Ground-state bootstrap of an anharmonic well in a magnetic field

A spinless particle of unit mass and charge moves in ℝ², with ħ = 1, in a uniform field B = 0.5 across the plane. H = ½(p − A)² + V, with A = ½B(−y, x) and
  V = −0.5(x² + y²) − 0.25(x² + y²)² + 0.5(x² + y²)³ + 0.25(x³ − 3xy²) + 0.5x².
Bound the ground energy E₀ on both sides.

Bounds, including those on V and trial energies, are rounded outwards (lower ones down, upper ones up). Widths and growth factors come from the printed numbers, and keep two significant digits.

Expanded,
  H = 0.5p_x² + 0.5p_y² − 0.25xp_y + 0.25yp_x + 0.5x⁶ + 1.5x⁴y² + 1.5x²y⁴ + 0.5y⁶ − 0.25x⁴ − 0.5x²y² − 0.25y⁴ + 0.25x³ − 0.75xy² + 0.03125x² − 0.46875y².
Means are averaged over the symmetry y → −y with complex conjugation. The equations of motion are
  i[H, x] = p_x + 0.25y
  i[H, y] = p_y − 0.25x
  i[H, p_x] = 0.25p_y − 3x⁵ − 6x³y² − 3xy⁴ + x³ + xy² − 0.75x² + 0.75y² − 0.0625x
  i[H, p_y] = −0.25p_x − 3x⁴y − 6x²y³ − 3y⁵ + x²y + y³ + 1.5xy + 0.9375y
and stationarity gives
  O = y: ⟨p_y⟩ − 0.25⟨x⟩ = 0
  O = p_x: (4⟨p_y⟩ − 48⟨x⁵⟩ − 96⟨x³y²⟩ − 48⟨xy⁴⟩ + 16⟨x³⟩ + 16⟨xy²⟩ − 12⟨x²⟩ + 12⟨y²⟩ − ⟨x⟩)/16 = 0
  O = xy: ⟨xp_y⟩ + ⟨yp_x⟩ − 0.25⟨x²⟩ + 0.25⟨y²⟩ = 0
  O = xp_x: (16⟨p_x²⟩ + 4⟨xp_y⟩ + 4⟨yp_x⟩ − 48⟨x⁶⟩ − 96⟨x⁴y²⟩ − 48⟨x²y⁴⟩ + 16⟨x⁴⟩ + 16⟨x²y²⟩ − 12⟨x³⟩ + 12⟨xy²⟩ − ⟨x²⟩)/16 = 0
  O = yp_y: (16⟨p_y²⟩ − 4⟨xp_y⟩ − 4⟨yp_x⟩ − 48⟨x⁴y²⟩ − 96⟨x²y⁴⟩ − 48⟨y⁶⟩ + 16⟨x²y²⟩ + 16⟨y⁴⟩ + 24⟨xy²⟩ + 15⟨y²⟩)/16 = 0
No operator lowers the ground energy, so ⟨O†[H, O]⟩ ≥ 0:
  O = x − iy: −⟨xp_y⟩ + ⟨yp_x⟩ + 0.25⟨x²⟩ + 0.25⟨y²⟩ + 1 ≥ 0
  O = p_x + ip_y: (−4⟨p_x²⟩ − 4⟨p_y²⟩ + 48⟨x⁵p_y⟩ − 48⟨x⁴yp_x⟩ + 96⟨x³y²p_y⟩ − 96⟨x²y³p_x⟩ + 48⟨xy⁴p_y⟩ − 48⟨y⁵p_x⟩ − 16⟨x³p_y⟩ + 16⟨x²yp_x⟩ − 16⟨xy²p_y⟩ + 16⟨y³p_x⟩ + 12⟨x²p_y⟩ + 24⟨xyp_x⟩ − 12⟨y²p_y⟩ + ⟨xp_y⟩ + 15⟨yp_x⟩ + 144⟨x⁴⟩ + 288⟨x²y²⟩ + 144⟨y⁴⟩ − 32⟨x²⟩ − 32⟨y²⟩ − 7)/16 ≥ 0
  O = p_x − ip_y: (4⟨p_x²⟩ + 4⟨p_y²⟩ − 48⟨x⁵p_y⟩ + 48⟨x⁴yp_x⟩ − 96⟨x³y²p_y⟩ + 96⟨x²y³p_x⟩ − 48⟨xy⁴p_y⟩ + 48⟨y⁵p_x⟩ + 16⟨x³p_y⟩ − 16⟨x²yp_x⟩ + 16⟨xy²p_y⟩ − 16⟨y³p_x⟩ − 12⟨x²p_y⟩ − 24⟨xyp_x⟩ + 12⟨y²p_y⟩ − ⟨xp_y⟩ − 15⟨yp_x⟩ + 144⟨x⁴⟩ + 288⟨x²y²⟩ + 144⟨y⁴⟩ − 32⟨x²⟩ − 32⟨y²⟩ − 7)/16 ≥ 0
  O = p_x − ix: (−32⟨p_x²⟩ + 8⟨xp_y⟩ − 8⟨yp_x⟩ − 96⟨x⁶⟩ − 192⟨x⁴y²⟩ − 96⟨x²y⁴⟩ + 272⟨x⁴⟩ + 320⟨x²y²⟩ + 48⟨y⁴⟩ − 24⟨x³⟩ + 24⟨xy²⟩ − 50⟨x²⟩ − 16⟨y²⟩ + 24⟨x⟩ + 17)/32 ≥ 0
  O = p_y − iy: (−32⟨p_y²⟩ + 8⟨xp_y⟩ − 8⟨yp_x⟩ − 96⟨x⁴y²⟩ − 192⟨x²y⁴⟩ − 96⟨y⁶⟩ + 48⟨x⁴⟩ + 320⟨x²y²⟩ + 272⟨y⁴⟩ + 48⟨xy²⟩ − 16⟨x²⟩ − 18⟨y²⟩ − 24⟨x⟩ + 1)/32 ≥ 0
Products of x and p are Weyl-ordered.

The lowest Landau level and V ≥ −0.421, which a sum of squares proves, give E₀ ≥ −0.171.

By themselves, squares O†O with O above weight 3 add nothing, since their leading terms can't cancel. They count in the rows that impose both ⟨O†O⟩ ≥ 0 and ⟨O†[H, O]⟩ ≥ 0. The weights are 1 for x and y and 3 for each momentum. The table has the least and greatest ⟨H⟩ that the constraints allow, for all O up to a weight, from exactly checked semidefinite duals. The width between them is relative to E₀ − min V ≈ 1.45.

constraints | free moments | lower | upper | width | seconds
squares only | 27 | 0.936 | none | — | 0.01
both, weight 3 | 27 | 0.936 | 1.61 | 0.46 | 0.06
both, weight 4 | 48 | 0.987 | 1.066 | 0.054 | 0.2
both, weight 5 | 76 | 1.0269 | 1.0333 | 0.0044 | 1
both, weight 6 | 106 | 1.028979 | 1.02920 | 1.5×10⁻⁴ | 4
both, weight 7 | 148 | 1.02907257 | 1.02907291 | 2.3×10⁻⁷ | 13

A trial state with 46 oscillator states a mode gives E₀ ≤ 1.02907270. With constraints left out at weight 5, each bound's distance from the opposite end of the best interval, [1.02907257, 1.02907270], grows by the factor in brackets:

restriction | lower | upper
momenta appear in no product | 1.015 (×6.5) | 1.58 (×130)
no O above weight 3 mixes variables | 1.000 (×13) | 1.26 (×55)
⟨O†[H, O]⟩ ≥ 0 only to weight 4, stationarity kept | 1.0265 (×1.2) | 1.053 (×5.7)
⟨O†O⟩ only to weight 4 | 0.994 (×16) | 1.065 (×8.5)

With ⟨H⟩ at most the trial state's energy, the constraints bound other means, beside uncertified values.

mean of | certified at weight 5 | an optimum with squares only
L = xp_y − yp_x | [0.0003, 0.0033] | 0.0044
x² + y² | [0.6088, 0.6142] | 0.62
x | [0.0047, 0.0102] | 0.0067
x² − y² | [−0.0466, −0.0424] | −0.036
(x² + y²)² | [0.6441, 0.6524] | 0.75

The trial states (x + iy)ᵐ exp(−(x² + y²)/4v) have energies
  m = 0: 0.25/v − 0.4375v − 2v² + 24v³ ≤ 1.135 at v = 0.27
  m = 1: 0.5/v − 0.25 − 0.875v − 6v² + 96v³ ≤ 2.563 at v = 0.22
At B = 0, weight 5 and a trial state put the ground energy in [1.0078, 1.0102], so the diamagnetic shift is in [0.01887, 0.02128]. In other fields, at weight 5:

B | E₀ | ⟨xp_y − yp_x⟩
0.25 | [1.0126, 1.0191] | [−0.0009, 0.0029]
0.75 | [1.0505, 1.0568] | [0.0009, 0.0052]
1 | [1.0832, 1.0895] | [0.0018, 0.0065]